# Aronszajn's intermediate Hamiltonians, which keep a few squares of a positive perturbation: 5 electrons in 4 orbitals of O=CHO···H···SiH₃ with H1 1.09 Å from O2 and 1.86 Å from Si

The reacting complex O=CHO···H···SiH₃, with H1 1.09 Å from O2 and 1.86 Å from Si, in a straight line. We keep 5 electrons in 4 localized ROHF/6-31G* orbitals of the doublet, and freeze the other 36. Filled in the mean field: 1 = p(O2), 2 = σ(H1–O2). Half filled: 3 = sp(O2) − sp(Si). Empty: 4 = σ*(O2–H1–Si). The exchange integrals (pq|pq) listed below are rounded up, to keep the repulsion positive.

H = Σ h_pq E_pq + ½ Σ (pq|rs) (E_pq E_rs − δ_qr E_ps), where E_pq = a†_p↑ a_q↑ + a†_p↓ a_q↓. It is defined by these rounded integrals, in units of 5 millihartree, with h_pq = h_qp and (pq|rs) = (qp|rs) = (rs|pq). Any others are zero.
h11 = −536, h22 = −621, h33 = −322, h44 = −354, h23 = −58, h24 = −40, h34 = −93
(11|11) = 142, (11|22) = 118, (11|33) = 56, (11|44) = 91, (22|22) = 151, (22|33) = 73, (22|44) = 124, (33|33) = 83, (33|44) = 78, (44|44) = 120
(12|12) = 9, (13|13) = 2, (14|14) = 4, (23|23) = 13, (24|24) = 30, (34|34) = 15
(11|23) = 23, (11|24) = 24, (11|34) = 25, (22|23) = 20, (22|24) = 6, (22|34) = 29, (33|23) = −6, (33|24) = −5, (33|34) = −2, (44|23) = 6, (44|24) = −10, (44|34) = 20
(12|13) = 3, (12|14) = 4, (13|14) = 2, (23|24) = 14, (23|34) = 8, (24|34) = 3

Proved bounds are rounded outwards, and the gaps between them come from the printed numbers. Means, estimates and other approximate numbers below are rounded one at a time, so a list of them can miss its exact total in the last digit, and one that shows as zero may just be small.

Let E be the lowest energy of 5 electrons in a doublet. The plan is to write H = B + V, where B's spectrum is known and V is positive, and then to keep just enough of V. We use the whole space to decide what to keep. But the proof needs V's action on only a few states, so it also works when there are infinitely many, provided that B has only finitely many levels, and no continuum, below E. Write n1 = E_11, T12 = E_12 + E_21 and so on.

## A trial state

H is small enough to diagonalize numerically, so we use the ground state and its energy to choose a short trial state, allowing up to nine configurations and 30 determinants in all. For an upper bound, mix these configurations, where |22↑0⟩ means a†_1↑ a†_1↓ a†_2↑ a†_2↓ a†_3↑ acting on the vacuum, and so on:
φ1 = |22↑0⟩
φ2 = |20↑2⟩
φ3 = |202↑⟩
φ4 = |2↑↑↓⟩ − |2↑↓↑⟩
φ5 = |02↑2⟩
φ6 = |2↑02⟩
The determinant |22↑0⟩ has the energy −2·536 − 2·621 − 322 + 142 + 151 + 4·118 + 2·56 + 2·73 − 2·9 − 2 − 13 = −1646. By the Slater–Condon rules, the lower triangle of ⟨φi|H + 1646|φj⟩ is
φ1: 0
φ2: 30, 413
φ3: −14, 27, 340
φ4: −13, 27, 21, 405
φ5: 4, 9, 0, 4, 355
φ6: −3, −6, −8, −6, −3, 308
Take ψ = 200 φ1 − 15 φ2 + 9 φ3 + 7 φ4 − 2 φ5 + 2 φ6. Then ⟨ψ|H + 1646|ψ⟩ = −139396 and ⟨ψ|ψ⟩ = 40412, so E ≤ −1646 − 139396/40412 ≤ −1649.44.

## Choosing the solvable part

Taking V to be the whole repulsion would leave a lowest energy of about −2770, which is far too low. So put only the repulsion of the density's fluctuation into V. That is ½ Σ (pq|rs) δE_pq δE_rs, with each δE measured from its mean in φ1, and an exact Cholesky factorization shows that it is a sum of squares. What it leaves of H is
−1357.5 − 38.5 n1 − 111.5 n2 − 37.5 n3 + 69.5 n4 + 12 T23 + 11 T24 − 4 T34
Squaring a_p ± a_q and its adjoint bounds each ±T_pq by n_p + n_q, by 4 − n_p − n_q, and so by 2. Use the first if φ1 has fewer than two electrons in p and q, the second if it has more, and otherwise 2. Putting those squares into V too leaves
B = −1427.5 − 38.5 n1 − 99.5 n2 − 29.5 n3 + 65.5 n4

From here on, measure energies from −1646, so that the upper bound from ψ is −3.44. With the occupations written in a row, the lowest of B's 20 doublet levels are
−87 for 2210, −78 for 1220, −17 for 2120, 8 for 2201, 17 for 1211 (two states), 26 for 0221
Each square that we keep will have rank one, so adding it to B can lift only one level past a given energy. So a tight bound needs a square for each level of B below E. If no level lies between E and the energy of ψ, that is three squares.

## Keeping one square

Since V = H − B is positive, the Cauchy–Schwarz inequality gives V ≥ V|ψ⟩⟨ψ|V/⟨ψ|V|ψ⟩. More generally, for several states u,
V ≥ Σ V|u_j⟩ (S⁻¹)_jk ⟨u_k|V, with S_jk = ⟨u_j|V|u_k⟩,
because the difference is (1 − R)† V (1 − R), for R = Σ |u_j⟩ (S⁻¹)_jk ⟨u_k|V. Call B plus the right-hand side H′. It acts on each u just as H does, so it is best to start with a good trial state.
For the normalized ψ, V has a mean of about 80.8, and Vψ has a length of about 85.8, with 94% of its weight on 2210 and 5.0% on 2012, leaving out any smaller parts.

The lowest levels of H′ are now about −78.00, −17.06 and −3.56. In its lowest state, the part of V that has been left out has a mean of about 139.00.

## The second square

Let w be the lowest state of H′, normalized, and V′ the part of V that is left out. Adding a state χ to the u raises the energy of w by ⟨χ|V′|w⟩²/⟨χ|V′|χ⟩, but the lowest level can't rise past the present second one. For each new square, we evaluate that formula for every configuration of up to six determinants that the u don't already span. The leading candidates are those in the top three, either by that formula or by their weight in w. Here are the leading candidates out of 20 configurations, with computed values.

|22↑0⟩: weight 0.000 in w, raises its energy by 0.00, new lowest level −78.00
|220↑⟩: weight 0.000 in w, raises its energy by 0.00, new lowest level −78.00
|↑220⟩: weight 1.000 in w, raises its energy by 139.00, new lowest level −17.06
2|↑2↑↓⟩ − |↑2↓↑⟩ − |↓2↑↑⟩: weight 0.000 in w, raises its energy by 7.43, new lowest level −75.11
2|↑↑2↓⟩ − |↑↓2↑⟩ − |↓↑2↑⟩: weight 0.000 in w, raises its energy by 5.55, new lowest level −75.72

Take χ1 = |↑220⟩. For the normalized χ1, V has a mean of about 139.0, and Vχ1 has a length of about 154.1, with 81% of its weight on 1220, 7.7% on 1121, 6.2% on 1211 and 3.8% on 1022, leaving out any smaller parts.

The lowest levels of H′ are now about −17.06, −3.56 and −0.48. In its lowest state, the part of V that has been left out has a mean of about 130.30.

## The third square

|22↑0⟩: weight 0.005 in w, raises its energy by 3.01, new lowest level −15.41
|2↑20⟩: weight 0.995 in w, raises its energy by 130.30, new lowest level −3.65
|2↑↓↑⟩ − |2↓↑↑⟩: weight 0.000 in w, raises its energy by 8.64, new lowest level −13.56
2|2↑↑↓⟩ − |2↑↓↑⟩ − |2↓↑↑⟩: weight 0.000 in w, raises its energy by 3.52, new lowest level −15.68
|20↑2⟩: weight 0.000 in w, raises its energy by 0.04, new lowest level −17.04

Take χ2 = |2↑20⟩. For the normalized χ2, V has a mean of about 131.0, and Vχ2 has a length of about 138.7, with 89% of its weight on 2120 and 8.0% on 2111, leaving out any smaller parts.

The lowest levels of H′ are now about −3.65, −0.48 and 7.88. In its lowest state, the part of V that has been left out has a mean of about 1.06.
The lowest level is now within about 12% of the upper bound, which is our rule for stopping.

## Proving the bound

Completing squares in two different orders shows that the number of levels of H′ below L is the number of levels of B below L, less the number of negative eigenvalues of the Weinstein–Aronszajn matrix
W_jk = S_jk + ⟨u_j|V (B − L)⁻¹ V|u_k⟩.
Take L = −3.65, which has three levels of B below it. With the states as written, and not normalized, the lower triangle of W is about
ψ: −3847
χ1: 0, −24.3
χ2: 2076, 0, −1127
Gaussian elimination in exact arithmetic, on the unrounded matrix, gives pivots of about −3847, −24 and −6.7, of which three are negative. So H′ has no level below L, and E ≥ −1646 − 3.65 = −1649.65.

## Result

So −1649.65 ≤ E ≤ −1649.44 is proved for this Hamiltonian. The window is 0.21 wide (about 1.1 millihartree), against the 3.44 by which the upper bound lies below the mean-field determinant. Diagonalizing in floating point gives E ≈ −1649.50, which isn't part of the proof.

# The same method for 5 electrons in 4 orbitals of O=CHO···H···SiH₃ with H1 1.67 Å from O2 and 1.50 Å from Si

The reacting complex O=CHO···H···SiH₃, with H1 1.67 Å from O2 and 1.50 Å from Si, in a straight line. Its heavy atoms lie in the xy plane. We keep 5 electrons in 4 localized ROHF/6-31G* orbitals of the doublet, and freeze the other 36. Filled in the mean field: 1 = pz(O2), 2 = σ(H1–Si). Half filled: 3 = p(O2). Empty: 4 = σ*(H1–Si). The exchange integrals (pq|pq) listed below are rounded up, to keep the repulsion positive.

H = Σ h_pq E_pq + ½ Σ (pq|rs) (E_pq E_rs − δ_qr E_ps), where E_pq = a†_p↑ a_q↑ + a†_p↓ a_q↓. It is defined by these rounded integrals, in units of 5 millihartree, with h_pq = h_qp and (pq|rs) = (qp|rs) = (rs|pq). Any others are zero.
h11 = −504, h22 = −395, h33 = −499, h44 = −230, h23 = −45, h24 = −47, h34 = 28
(11|11) = 146, (11|22) = 55, (11|33) = 132, (11|44) = 48, (22|22) = 114, (22|33) = 62, (22|44) = 98, (33|33) = 146, (33|44) = 54, (44|44) = 94
(12|12) = 1, (13|13) = 7, (14|14) = 1, (23|23) = 9, (24|24) = 24, (34|34) = 4
(11|23) = 19, (11|24) = 8, (11|34) = −14, (22|23) = −11, (22|24) = 20, (22|34) = −1, (33|23) = 20, (33|24) = 9, (33|34) = −15, (44|23) = −9, (44|24) = 16
(12|13) = 2, (13|14) = −1, (23|34) = −4, (24|34) = −4

Let E be the lowest energy of 5 electrons in a doublet.

## A trial state

H is small enough to diagonalize numerically, so we use the ground state and its energy to choose a short trial state, allowing up to nine configurations and 30 determinants in all. For an upper bound, mix these configurations, where |22↑0⟩ means a†_1↑ a†_1↓ a†_2↑ a†_2↓ a†_3↑ acting on the vacuum, and so on:
φ1 = |22↑0⟩
φ2 = |20↑2⟩
φ3 = |2↑↑↓⟩ − 2|2↑↓↑⟩ + |2↓↑↑⟩
φ4 = |2↑02⟩
The determinant |22↑0⟩ has the energy −2·504 − 2·395 − 499 + 146 + 114 + 4·55 + 2·132 + 2·62 − 2·1 − 7 − 9 = −1447. By the Slater–Condon rules, the lower triangle of ⟨φi|H + 1447|φj⟩ is
φ1: 0
φ2: 24, 271
φ3: 12, −12, 711
φ4: 4, −23, 0, 295
Take ψ = 100 φ1 − 9 φ2 − 2 φ3 − 2 φ4. Then ⟨ψ|H + 1447|ψ⟩ = −24885 and ⟨ψ|ψ⟩ = 10109, so E ≤ −1447 − 24885/10109 ≤ −1449.46.

## Choosing the solvable part

Taking V to be the whole repulsion would leave a lowest energy of about −2436, which is far too low. So put only the repulsion of the density's fluctuation into V. That is ½ Σ (pq|rs) δE_pq δE_rs, with each δE measured from its mean in φ1, and an exact Cholesky factorization shows that it is a sum of squares. What it leaves of H is
−1201 − 47.5 n1 − 69 n2 − 48 n3 + 54.5 n4 − 12.5 T23 + 2 T24 − 9 T34
Squaring a_p ± a_q and its adjoint bounds each ±T_pq by n_p + n_q, by 4 − n_p − n_q, and so by 2. Use the first if φ1 has fewer than two electrons in p and q, the second if it has more, and otherwise 2. Putting those squares into V too leaves
B = −1255 − 47.5 n1 − 56.5 n2 − 44.5 n3 + 45.5 n4

From here on, measure energies from −1447, so that the upper bound from ψ is −2.46. With the occupations written in a row, the lowest of B's 20 doublet levels are
−60.5 for 2210, −57.5 for 1220, −48.5 for 2120, 29.5 for 2201, 32.5 for 1211 (two states), 35.5 for 0221
Each square that we keep will have rank one, so adding it to B can lift only one level past a given energy. So a tight bound needs a square for each level of B below E. If no level lies between E and the energy of ψ, that is three squares.

## Keeping one square

For the normalized ψ, V has a mean of about 56.1, and Vψ has a length of about 59.4, with 95% of its weight on 2210 and 4.9% on 2012, leaving out any smaller parts.

The lowest levels of H′ are now about −57.50, −48.50 and −2.72. In its lowest state, the part of V that has been left out has a mean of about 68.50.

## The second square

Here are the leading candidates out of 20 configurations, with computed values.

|22↑0⟩: weight 0.000 in w, raises its energy by 0.00, new lowest level −57.50
|220↑⟩: weight 0.000 in w, raises its energy by 0.00, new lowest level −57.50
|↑220⟩: weight 1.000 in w, raises its energy by 68.50, new lowest level −48.50
2|↑↑↓2⟩ − |↑↓↑2⟩ − |↓↑↑2⟩: weight 0.000 in w, raises its energy by 0.14, new lowest level −57.43
|↑022⟩: weight 0.000 in w, raises its energy by 4.16, new lowest level −55.09

Take χ1 = |↑220⟩. For the normalized χ1, V has a mean of about 68.5, and Vχ1 has a length of about 73.1, with 88% of its weight on 1220 and 11% on 1022, leaving out any smaller parts.

The lowest levels of H′ are now about −48.50, −2.72 and 5.93. In its lowest state, the part of V that has been left out has a mean of about 124.49.

## The third square

|22↑0⟩: weight 0.000 in w, raises its energy by 0.20, new lowest level −48.38
|2↑20⟩: weight 1.000 in w, raises its energy by 124.49, new lowest level −2.73
|2↑↓↑⟩ − |2↓↑↑⟩: weight 0.000 in w, raises its energy by 1.27, new lowest level −47.94
2|2↑↑↓⟩ − |2↑↓↑⟩ − |2↓↑↑⟩: weight 0.000 in w, raises its energy by 3.40, new lowest level −46.93
|20↑2⟩: weight 0.000 in w, raises its energy by 0.12, new lowest level −48.43

Take χ2 = |2↑20⟩. For the normalized χ2, V has a mean of about 124.5, and Vχ2 has a length of about 126.8, with 96% of its weight on 2120 and 2.8% on 2111, leaving out any smaller parts.

The lowest levels of H′ are now about −2.73, 5.93 and 29.40. In its lowest state, the part of V that has been left out has a mean of about 1.09.
The lowest level is now within about 12% of the upper bound, which is our rule for stopping.

## Proving the bound

Take L = −2.73, which has three levels of B below it. With the states as written, and not normalized, the lower triangle of W is about
ψ: −61.01
χ1: 0, −12.17
χ2: −109.7, 0, −201.8
Gaussian elimination in exact arithmetic, on the unrounded matrix, gives pivots of about −61, −12 and −4.6, of which three are negative. So H′ has no level below L, and E ≥ −1447 − 2.73 = −1449.73.

## Result

So −1449.73 ≤ E ≤ −1449.46 is proved for this Hamiltonian. The window is 0.27 wide (about 1.4 millihartree), against the 2.46 by which the upper bound lies below the mean-field determinant. Diagonalizing in floating point gives E ≈ −1449.52, which isn't part of the proof.

# The same method for 5 electrons in 4 orbitals of O=CHO···H···SiH₃ with H1 2.26 Å from O2 and 1.47 Å from Si

The reacting complex O=CHO···H···SiH₃, with H1 2.26 Å from O2 and 1.47 Å from Si, in a straight line. Its heavy atoms lie in the xy plane. We keep 5 electrons in 4 localized ROHF/6-31G* orbitals of the doublet, and freeze the other 36. Filled in the mean field: 1 = pz(O2), 2 = σ(H1–Si). Half filled: 3 = p(O2). Empty: 4 = σ*(H1–Si). The exchange integrals (pq|pq) listed below are rounded up, to keep the repulsion positive.

H = Σ h_pq E_pq + ½ Σ (pq|rs) (E_pq E_rs − δ_qr E_ps), where E_pq = a†_p↑ a_q↑ + a†_p↓ a_q↓. It is defined by these rounded integrals, in units of 5 millihartree, with h_pq = h_qp and (pq|rs) = (qp|rs) = (rs|pq). Any others are zero.
h11 = −483, h22 = −351, h33 = −487, h44 = −198, h23 = −14, h24 = −39, h34 = 10
(11|11) = 147, (11|22) = 41, (11|33) = 137, (11|44) = 36, (22|22) = 117, (22|33) = 43, (22|44) = 98, (33|33) = 157, (33|44) = 38, (44|44) = 92
(13|13) = 8, (23|23) = 2, (24|24) = 24, (34|34) = 1
(11|23) = 6, (11|24) = 7, (11|34) = −5, (22|23) = −6, (22|24) = 18, (33|23) = 8, (33|24) = 8, (33|34) = −6, (44|23) = −4, (44|24) = 14, (44|34) = 1
(24|34) = −2

Let E be the lowest energy of 5 electrons in a doublet.

## A trial state

H is small enough to diagonalize numerically, so we use the ground state and its energy to choose a short trial state, allowing up to nine configurations and 30 determinants in all. For an upper bound, mix these configurations, where |22↑0⟩ means a†_1↑ a†_1↓ a†_2↑ a†_2↓ a†_3↑ acting on the vacuum, and so on:
φ1 = |22↑0⟩
φ2 = |20↑2⟩
The determinant |22↑0⟩ has the energy −2·483 − 2·351 − 487 + 147 + 117 + 4·41 + 2·137 + 2·43 − 8 − 2 = −1377. By the Slater–Condon rules, the lower triangle of ⟨φi|H + 1377|φj⟩ is
φ1: 0
φ2: 24, 252
Take ψ = 10 φ1 − φ2. Then ⟨ψ|H + 1377|ψ⟩ = −228 and ⟨ψ|ψ⟩ = 101, so E ≤ −1377 − 228/101 ≤ −1379.25.

## Choosing the solvable part

Taking V to be the whole repulsion would leave a lowest energy of about −2302, which is far too low. So put only the repulsion of the density's fluctuation into V. That is ½ Σ (pq|rs) δE_pq δE_rs, with each δE measured from its mean in φ1, and an exact Cholesky factorization shows that it is a sum of squares. What it leaves of H is
−1130.5 − 47.5 n1 − 63.5 n2 − 54 n3 + 49.5 n4 − 6 T23 + 3 T24 − 3.5 T34
Squaring a_p ± a_q and its adjoint bounds each ±T_pq by n_p + n_q, by 4 − n_p − n_q, and so by 2. Use the first if φ1 has fewer than two electrons in p and q, the second if it has more, and otherwise 2. Putting those squares into V too leaves
B = −1160.5 − 47.5 n1 − 57.5 n2 − 51.5 n3 + 46 n4

From here on, measure energies from −1377, so that the upper bound from ψ is −2.25. With the occupations written in a row, the lowest of B's 20 doublet levels are
−49 for 1220, −45 for 2210, −39 for 2120, 44.5 for 0221, 48.5 for 1211 (two states), 52.5 for 2201
Each square that we keep will have rank one, so adding it to B can lift only one level past a given energy. So a tight bound needs a square for each level of B below E. If no level lies between E and the energy of ψ, that is three squares.

## Keeping one square

For the normalized ψ, V has a mean of about 40.7, and Vψ has a length of about 45.1, with 88% of its weight on 2210 and 11% on 2012, leaving out any smaller parts.

The lowest levels of H′ are now about −49.00, −39.00 and −2.38. In its lowest state, the part of V that has been left out has a mean of about 57.00.

## The second square

Here are the leading candidates out of 20 configurations, with computed values.

|22↑0⟩: weight 0.000 in w, raises its energy by 0.00, new lowest level −49.00
|220↑⟩: weight 0.000 in w, raises its energy by 0.00, new lowest level −49.00
|↑220⟩: weight 1.000 in w, raises its energy by 57.00, new lowest level −39.00
2|↑↑2↓⟩ − |↑↓2↑⟩ − |↓↑2↑⟩: weight 0.000 in w, raises its energy by 0.07, new lowest level −48.96
|↑022⟩: weight 0.000 in w, raises its energy by 5.59, new lowest level −45.30

Take χ1 = |↑220⟩. For the normalized χ1, V has a mean of about 57.0, and Vχ1 has a length of about 62.0, with 85% of its weight on 1220 and 15% on 1022, leaving out any smaller parts.

The lowest levels of H′ are now about −39.00, −2.38 and 4.25. In its lowest state, the part of V that has been left out has a mean of about 127.00.

## The third square

|22↑0⟩: weight 0.000 in w, raises its energy by 0.05, new lowest level −38.96
|220↑⟩: weight 0.000 in w, raises its energy by 0.00, new lowest level −39.00
|2↑20⟩: weight 1.000 in w, raises its energy by 127.00, new lowest level −2.38
2|2↑↑↓⟩ − |2↑↓↑⟩ − |2↓↑↑⟩: weight 0.000 in w, raises its energy by 0.74, new lowest level −38.59
|202↑⟩: weight 0.000 in w, raises its energy by 0.51, new lowest level −38.80

Take χ2 = |2↑20⟩. For the normalized χ2, V has a mean of about 127.0, and Vχ2 has a length of about 127.6, with 99% of its weight on 2120, leaving out any smaller parts.

The lowest levels of H′ are now about −2.38, 4.25 and 44.50. In its lowest state, the part of V that has been left out has a mean of about 0.14.
The lowest level is now within about 12% of the upper bound, which is our rule for stopping.

## Proving the bound

Take L = −2.38, which has three levels of B below it. With the states as written, and not normalized, the lower triangle of W is about
ψ: −0.356
χ1: 0, −8.86
χ2: 8.89, 0, −311
Gaussian elimination in exact arithmetic, on the unrounded matrix, gives pivots of about −0.36, −8.9 and −89, of which three are negative. So H′ has no level below L, and E ≥ −1377 − 2.38 = −1379.38.

## Result

So −1379.38 ≤ E ≤ −1379.25 is proved for this Hamiltonian. The window is 0.13 wide (about 0.65 millihartree), against the 2.25 by which the upper bound lies below the mean-field determinant. Diagonalizing in floating point gives E ≈ −1379.31, which isn't part of the proof.